The curvature of the energy in N for the spin-1/2 XXZ model on a square pyramid

The bonds ⟨ij⟩ are 1–2, 1–4, 1–5, 2–3, 2–5, 3–4, 3–5, 4–5. H = Σ J [Δ SᵢᶻSⱼᶻ − SᵢˣSⱼˣ − SᵢʸSⱼʸ], in the sector whose total Sᶻ is N below its maximum. With E(N) the lowest eigenvalue, is G = E(N + 1) + E(N − 1) − 2E(N) positive?
  (a) N = 2; J = 4; Δ = 3
  (b) N = 2; J = 4; Δ = 1
  (c) N = 2; J = 4; Δ = −2

Bounds are rounded outwards (lower ones down, upper ones up). Percentages come from the rounded numbers as printed.

(a) Take N = 1. No off-diagonal element is positive, so by Perron–Frobenius some ground state is nonnegative and has every symmetry. Up to the site permutations (1 2 3 4) and (1 3), the amplitudes (with their weights) are ψ₁ on ↓↑↑↑↑ (4), ψ₂ on ↑↑↑↑↓ (1). The weight w counts the configurations that share an amplitude. H is symmetric for the squared norm Σ wψ², and ⟨H⟩ = Σ wψ(Hψ)/Σ wψ². On the amplitudes, H acts as
  (Hψ)₁ = 2ψ₁ − 2ψ₂
  (Hψ)₂ = −8ψ₁
For any positive ψ, the lowest level is a weighted average of the entry-by-entry ratios Hψ/ψ, as the overlap of ψ with that nonnegative ground state shows. So the least ratio is a lower bound (Barta), while ⟨H⟩ is an upper bound. ψ = (9, 23) gives Hψ = (−28, −72), with ratios of about −3.11, −3.13. The least gives E(1) ≥ −72/23 ≥ −3.1305, and ⟨H⟩ = (−1008 − 1656)/(324 + 529) = −2664/853 ≤ −3.1230.

Take N = 2. The amplitudes (with their weights) are ψ₁ on ↓↓↑↑↑ (4), ψ₂ on ↓↑↓↑↑ (2), ψ₃ on ↓↑↑↑↓ (4). Now
  (Hψ)₁ = −4ψ₂ − 4ψ₃
  (Hψ)₂ = −8ψ₁ − 12ψ₂ − 4ψ₃
  (Hψ)₃ = −4ψ₁ − 2ψ₂ − 10ψ₃
ψ = (5, 14, 7) gives Hψ = (−84, −236, −118), with ratios of about −16.8, −16.86, −16.86. The least gives E(2) ≥ −118/7 ≥ −16.8572, and ⟨H⟩ = (−1680 − 6608 − 3304)/(100 + 392 + 196) = −1449/86 ≤ −16.8488.

Take N = 3. The amplitudes (with their weights) are ψ₁ on ↓↓↓↑↑ (4), ψ₂ on ↓↓↑↑↓ (4), ψ₃ on ↓↑↓↑↓ (2). Now
  (Hψ)₁ = −10ψ₁ − 4ψ₂ − 2ψ₃
  (Hψ)₂ = −4ψ₁ − 4ψ₃
  (Hψ)₃ = −4ψ₁ − 8ψ₂ − 12ψ₃
ψ = (7, 5, 14) gives Hψ = (−118, −84, −236), with ratios of about −16.86, −16.8, −16.86. The least gives E(3) ≥ −118/7 ≥ −16.8572, and ⟨H⟩ = (−3304 − 1680 − 6608)/(196 + 100 + 392) = −1449/86 ≤ −16.8488.

Hence G ≥ −16.8572 − 3.1305 − 2·(−16.8488) = 13.7099 and G ≤ −16.8488 − 3.123 − 2·(−16.8572) = 13.7426, a range of 0.24% of the uncertified numerical value 13.726. So G > 0, and at any chemical potential μ strictly between −13.7183 and −0.0084, E − μN is lower at N = 2 than at 1 or 3.

(b) Take N = 1. Up to the site permutations (1 2 3 4) and (1 3), the amplitudes (with their weights) are ψ₁ on ↓↑↑↑↑ (4), ψ₂ on ↑↑↑↑↓ (1). Now
  (Hψ)₁ = −2ψ₁ − 2ψ₂
  (Hψ)₂ = −8ψ₁
ψ = (16, 25) gives Hψ = (−82, −128), with ratios −5.125, −5.12. The least gives E(1) ≥ −41/8 = −5.125, and ⟨H⟩ = (−5248 − 3200)/(1024 + 625) = −8448/1649 ≤ −5.1231.

Take N = 2. The amplitudes (with their weights) are ψ₁ on ↓↓↑↑↑ (4), ψ₂ on ↓↑↓↑↑ (2), ψ₃ on ↓↑↑↑↓ (4). Now
  (Hψ)₁ = −4ψ₂ − 4ψ₃
  (Hψ)₂ = −8ψ₁ − 4ψ₂ − 4ψ₃
  (Hψ)₃ = −4ψ₁ − 2ψ₂ − 6ψ₃
ψ = (22, 37, 28) gives Hψ = (−260, −436, −330), with ratios of about −11.82, −11.78, −11.79. The least gives E(2) ≥ −130/11 ≥ −11.8182, and ⟨H⟩ = (−22880 − 32264 − 36960)/(1936 + 2738 + 3136) ≤ −11.7930.

Take N = 3. The amplitudes (with their weights) are ψ₁ on ↓↓↓↑↑ (4), ψ₂ on ↓↓↑↑↓ (4), ψ₃ on ↓↑↓↑↓ (2). Now
  (Hψ)₁ = −6ψ₁ − 4ψ₂ − 2ψ₃
  (Hψ)₂ = −4ψ₁ − 4ψ₃
  (Hψ)₃ = −4ψ₁ − 8ψ₂ − 4ψ₃
ψ = (28, 22, 37) gives Hψ = (−330, −260, −436), with ratios of about −11.79, −11.82, −11.78. The least gives E(3) ≥ −130/11 ≥ −11.8182, and ⟨H⟩ = (−36960 − 22880 − 32264)/(3136 + 1936 + 2738) ≤ −11.7930.

Hence G ≥ −11.8182 − 5.125 − 2·(−11.793) = 6.6428 and G ≤ −11.793 − 5.1231 − 2·(−11.8182) = 6.7203, a range of 1.2% of the numerical value 6.670. So G > 0, and at any chemical potential μ strictly between −6.668 and −0.0252, E − μN is lower at N = 2 than at 1 or 3.

(c) Take N = 1. Up to the site permutations (1 2 3 4) and (1 3), the amplitudes (with their weights) are ψ₁ on ↓↑↑↑↑ (4), ψ₂ on ↑↑↑↑↓ (1). Now
  (Hψ)₁ = −8ψ₁ − 2ψ₂
  (Hψ)₂ = −8ψ₁
ψ = (35, 29) gives Hψ = (−338, −280), with ratios of about −9.66, −9.66. The least gives E(1) ≥ −338/35 ≥ −9.6572, and ⟨H⟩ = (−47320 − 8120)/(4900 + 841) ≤ −9.6568.

Take N = 2. The amplitudes (with their weights) are ψ₁ on ↓↓↑↑↑ (4), ψ₂ on ↓↑↓↑↑ (2), ψ₃ on ↓↑↑↑↓ (4). Now
  (Hψ)₁ = −4ψ₂ − 4ψ₃
  (Hψ)₂ = −8ψ₁ + 8ψ₂ − 4ψ₃
  (Hψ)₃ = −4ψ₁ − 2ψ₂
ψ = (14, 11, 12) gives Hψ = (−92, −72, −78), with ratios of about −6.57, −6.55, −6.5. The least gives E(2) ≥ −46/7 ≥ −6.5715, and ⟨H⟩ = (−5152 − 1584 − 3744)/(784 + 242 + 576) = −5240/801 ≤ −6.5418.

Take N = 3. The amplitudes (with their weights) are ψ₁ on ↓↓↓↑↑ (4), ψ₂ on ↓↓↑↑↓ (4), ψ₃ on ↓↑↓↑↓ (2). Now
  (Hψ)₁ = −4ψ₂ − 2ψ₃
  (Hψ)₂ = −4ψ₁ − 4ψ₃
  (Hψ)₃ = −4ψ₁ − 8ψ₂ + 8ψ₃
ψ = (12, 14, 11) gives Hψ = (−78, −92, −72), with ratios of about −6.5, −6.57, −6.55. The least gives E(3) ≥ −46/7 ≥ −6.5715, and ⟨H⟩ = (−3744 − 5152 − 1584)/(576 + 784 + 242) = −5240/801 ≤ −6.5418.

Hence G ≥ −6.5715 − 9.6572 − 2·(−6.5418) = −3.1451 and G ≤ −6.5418 − 9.6568 − 2·(−6.5715) = −3.0556, a range of 2.9% of the numerical value −3.115. So G < 0, and N = 2 minimizes E − μN at no chemical potential μ.